Order of two Bloch levels at S in an orthorhombic lattice with space group Pbcn

A particle in the infinite continuum has H = −∇² + V, with

V = C₁ + C₂ + 1.5 C₃
C₁ = cos x sin y sin z
C₂ = sin x sin 2z
C₃ = cos x cos y cos 2z

The coordinates are the phases bᵢ·r of the cell's reciprocal basis, so ∇² = ∂x² + 1.5∂y² + 0.5∂z², with energies in units of ħ²b₁²/2m. Reciprocal vectors G = (h, j, l) have integer entries, and |G|² = h² + 1.5j² + 0.5l².

At Bloch vector k = (1/2, 1/2, 0), sector A is odd under (x, y, z) → (x, −y, z + π) and (−x, −y, −z). Sector B is odd under (−x + π, −y + π, z + π) and (x + π, y + π, −z + π). Bound their lowest levels, E_A and E_B, and Δ = E_B − E_A.

Bounds are rounded outwards (lower ones down, upper ones up), and each term in a sum's upper bound is rounded up. Percentages, and bounds on Δ for this V, come from the printed numbers.

Term by term V ≥ −(1×1 + 1×1 + 1.5×1) = −3.5, and subdividing the cell proves V ≥ v = −1.81.

Sector A has symmetrized waves of kinetic energy 0.625, 1.125, 1.125, …, of which 17 are needed.

function | kinetic energy t | mean square
f₁ = cos(x/2) sin(y/2) | 0.625 | 1/4
f₂ = sin(x/2 + z) cos(y/2) | 1.125 | 1/4
f₃ = sin(x/2 − z) cos(y/2) | 1.125 | 1/4
f₄ = cos(x/2 + 2z) sin(y/2) | 2.625 | 1/4
f₅ = cos(x/2 − 2z) sin(y/2) | 2.625 | 1/4
f₆ = sin(3x/2 + z) cos(y/2) | 3.125 | 1/4
f₇ = sin(3x/2 − z) cos(y/2) | 3.125 | 1/4
f₈ = sin(x/2 + z) cos(3y/2) | 4.125 | 1/4
f₉ = sin(x/2 − z) cos(3y/2) | 4.125 | 1/4
f₁₀ = cos(3x/2 + 2z) sin(y/2) | 4.625 | 1/4
f₁₁ = cos(3x/2 − 2z) sin(y/2) | 4.625 | 1/4
f₁₂ = cos(x/2 + 2z) sin(3y/2) | 5.625 | 1/4
f₁₃ = cos(x/2 − 2z) sin(3y/2) | 5.625 | 1/4
f₁₄ = sin(3x/2 + z) cos(3y/2) | 6.125 | 1/4
f₁₅ = sin(3x/2 − z) cos(3y/2) | 6.125 | 1/4
f₁₆ = cos(3x/2 + 2z) sin(3y/2) | 7.625 | 1/4
f₁₇ = cos(3x/2 − 2z) sin(3y/2) | 7.625 | 1/4

C₁f₁ = (1/8) f₂ − (1/8) f₃ + (1/8) f₆ − (1/8) f₇ − (1/8) f₈ + (1/8) f₉ − (1/8) f₁₄ + (1/8) f₁₅
C₂f₁ = −(1/4) f₄ + (1/4) f₅ − (1/4) f₁₀ + (1/4) f₁₁
C₃f₁ = −(1/8) f₄ − (1/8) f₅ − (1/8) f₁₀ − (1/8) f₁₁ + (1/8) f₁₂ + (1/8) f₁₃ + (1/8) f₁₆ + (1/8) f₁₇
Vf₁ = 0.125 f₂ − 0.125 f₃ − 0.4375 f₄ + 0.0625 f₅ + 0.125 f₆ − 0.125 f₇ − 0.125 f₈ + 0.125 f₉ − 0.4375 f₁₀ + 0.0625 f₁₁ + 0.1875 f₁₂ + 0.1875 f₁₃ − 0.125 f₁₄ + 0.125 f₁₅ + 0.1875 f₁₆ + 0.1875 f₁₇

So f₁ has energy θ = 0.625, and squared couplings (after normalization) w₂ = 0.125² = 0.015625, w₃ = 0.125² = 0.015625, w₄ = 0.4375² = 49/256, w₅ = 0.0625² = 1/256, w₆ = 0.125² = 0.015625, w₇ = 0.125² = 0.015625, w₈ = 0.125² = 0.015625, w₉ = 0.125² = 0.015625, w₁₀ = 0.4375² = 49/256, w₁₁ = 0.0625² = 1/256, w₁₂ = 0.1875² = 9/256, w₁₃ = 0.1875² = 9/256, w₁₄ = 0.125² = 0.015625, w₁₅ = 0.125² = 0.015625, w₁₆ = 0.1875² = 9/256 and w₁₇ = 0.1875² = 9/256. Orthogonal to f₁, H ≥ t + v ≥ 1.125 − 1.81 = −0.685. By the Schur complement, any E below −0.685 with Σ w/(t + v − E) ≤ θ − E is a lower bound. At E = −0.72 the sum is 0.03125/0.035 + 0.1953125/1.535 + 0.03125/2.035 + 0.03125/3.035 + 0.1953125/3.535 + 0.0703125/4.535 + 0.03125/5.035 + 0.0703125/6.535 ≤ 0.893 + 0.128 + 0.016 + 0.011 + 0.056 + 0.016 + 0.007 + 0.011 = 1.138, and θ − E = 1.345, so E_A ≥ −0.72. Temple's inequality gives nothing from f₁, since −0.685, the bound on the sector's second level, doesn't exceed θ. V averages 0 in f₄, so f₁ + u f₄ has energy (0.625 − 0.875 u + 2.625 u²)/(1 + u²), and u = 0.21 gives E_A ≤ 0.54.

Sector B starts at t = 0.625, 1.125, 1.125, …, of which eleven are needed.

function | t | mean square
g₁ = cos(x/2 + y/2) | 0.625 | 1/2
g₂ = sin(x/2 + y/2) sin z | 1.125 | 1/4
g₃ = cos(x/2 + y/2) cos 2z | 2.625 | 1/4
g₄ = sin(x/2 − y/2) sin 2z | 2.625 | 1/4
g₅ = sin(3x/2 − y/2) sin z | 3.125 | 1/4
g₆ = sin(x/2 − 3y/2) sin z | 4.125 | 1/4
g₇ = sin(3x/2 + y/2) sin 2z | 4.625 | 1/4
g₈ = cos(3x/2 − y/2) cos 2z | 4.625 | 1/4
g₉ = cos(x/2 − 3y/2) cos 2z | 5.625 | 1/4
g₁₀ = sin(3x/2 + 3y/2) sin z | 6.125 | 1/4
g₁₁ = cos(3x/2 + 3y/2) cos 2z | 7.625 | 1/4

C₁g₁ = (1/4) g₂ − (1/4) g₅ − (1/4) g₆ + (1/4) g₁₀
C₂g₁ = (1/2) g₄ + (1/2) g₇
C₃g₁ = (1/4) g₃ + (1/4) g₈ + (1/4) g₉ + (1/4) g₁₁
Vg₁ = 0.25 g₂ + 0.375 g₃ + 0.5 g₄ − 0.25 g₅ − 0.25 g₆ + 0.5 g₇ + 0.375 g₈ + 0.375 g₉ + 0.25 g₁₀ + 0.375 g₁₁

Here θ = 0.625, and w₂ = 0.25²/2 = 0.03125, w₃ = 0.375²/2 = 0.0703125, w₄ = 0.5²/2 = 0.125, w₅ = 0.25²/2 = 0.03125, w₆ = 0.25²/2 = 0.03125, w₇ = 0.5²/2 = 0.125, w₈ = 0.375²/2 = 0.0703125, w₉ = 0.375²/2 = 0.0703125, w₁₀ = 0.25²/2 = 0.03125 and w₁₁ = 0.375²/2 = 0.0703125. E must stay below 1.125 − 1.81 = −0.685. At E = −0.72 the sum is 0.03125/0.035 + 0.1953125/1.535 + 0.03125/2.035 + 0.03125/3.035 + 0.1953125/3.535 + 0.0703125/4.535 + 0.03125/5.035 + 0.0703125/6.535 ≤ 0.893 + 0.128 + 0.016 + 0.011 + 0.056 + 0.016 + 0.007 + 0.011 = 1.138, and θ − E = 1.345, so E_B ≥ −0.72. Temple fails, as −0.685 ≤ θ. V averages 0.1875 in g₂, so g₁ + u g₂ has energy (0.625 + 0.25 u + 0.65625 u²)/(1 + 0.5 u²), and u = −0.34 gives E_B ≤ 0.59.

So far −1.26 ≤ Δ ≤ 1.31, which leaves the order open. Now let P project on a sector's n functions of least kinetic energy, listed above or not. Ritz's upper bound ignores the rest. Schur's lower bound keeps the couplings to them, but lowers V to −1.81 among them. Aronszajn's lowers W = V + 1.81 ≥ 0 to WP(PWP)⁻¹PW, and also bounds the second level, which Temple's inequality needs.

sector | n | Ritz (upper) | Schur | Aronszajn | Temple | (upper − best lower)/splitting | time
A | 1 | 0.63 | −0.72 | −0.70 | no bound | 1.2×10⁴% | 5 ms
A | 3 | 0.52 | 0.14 | 0.20 | no bound | 2875% | 5 ms
A | 8 | 0.45 | 0.33 | 0.34 | −2.10 | 988% | 5 ms
A | 18 | 0.394 | 0.366 | 0.367 | −0.255 | 243% | 6 ms
A | 41 | 0.3744 | 0.3730 | 0.3730 | 0.3216 | 13% | 11 ms
A | 93 | 0.373262 | 0.373226 | 0.373226 | 0.370769 | 0.32% | 26 ms
A | 213 | 0.37322936 | 0.37322925 | 0.37322925 | 0.37321751 | 0.00099% | 0.1 s
B | 1 | 0.63 | −0.72 | −0.70 | no bound | 1.2×10⁴% | 4 ms
B | 3 | 0.58 | 0.13 | 0.20 | −12.05 | 3414% | 4 ms
B | 8 | 0.48 | 0.32 | 0.34 | −0.69 | 1258% | 5 ms
B | 18 | 0.405 | 0.377 | 0.378 | 0.125 | 243% | 5 ms
B | 41 | 0.3861 | 0.3840 | 0.3841 | 0.3473 | 18% | 9 ms
B | 93 | 0.384377 | 0.384357 | 0.384357 | 0.383650 | 0.18% | 22 ms
B | 213 | 0.38435898 | 0.38435887 | 0.38435887 | 0.38435285 | 0.00099% | 0.1 s

Hence 0.01112951 ≤ Δ ≤ 0.01112973, and A is lower. Among all the levels at this k (uncertified), E_A is shared by bands 1 and 2 and E_B is shared by bands 3 and 4.

First-order perturbation theory gives Δ = 0, missing the splitting. Second order gives 0.625 − 0.03125/0.5 − 0.1953125/2 − 0.03125/2.5 − 0.03125/3.5 − 0.1953125/4 − 0.0703125/5 − 0.03125/5.5 − 0.0703125/7 ≈ 0.3648 for A, which is provably too low, by about 76% of |Δ|. For B it gives 0.625 − 0.03125/0.5 − 0.1953125/2 − 0.03125/2.5 − 0.03125/3.5 − 0.1953125/4 − 0.0703125/5 − 0.03125/5.5 − 0.0703125/7 ≈ 0.3648, which is provably too low, by about 176% of |Δ|.

With λV in place of V, second order predicts Δ ≈ 0 at every λ.

λ | certified Δ
−1 | [−0.0112, −0.0111]
0.25 | [0.000188, 0.000189]
0.5 | [0.00151, 0.00152]
1 | [0.0111, 0.0112]
2 | [0.0402, 0.0403]
4 | [0.0349, 0.0351]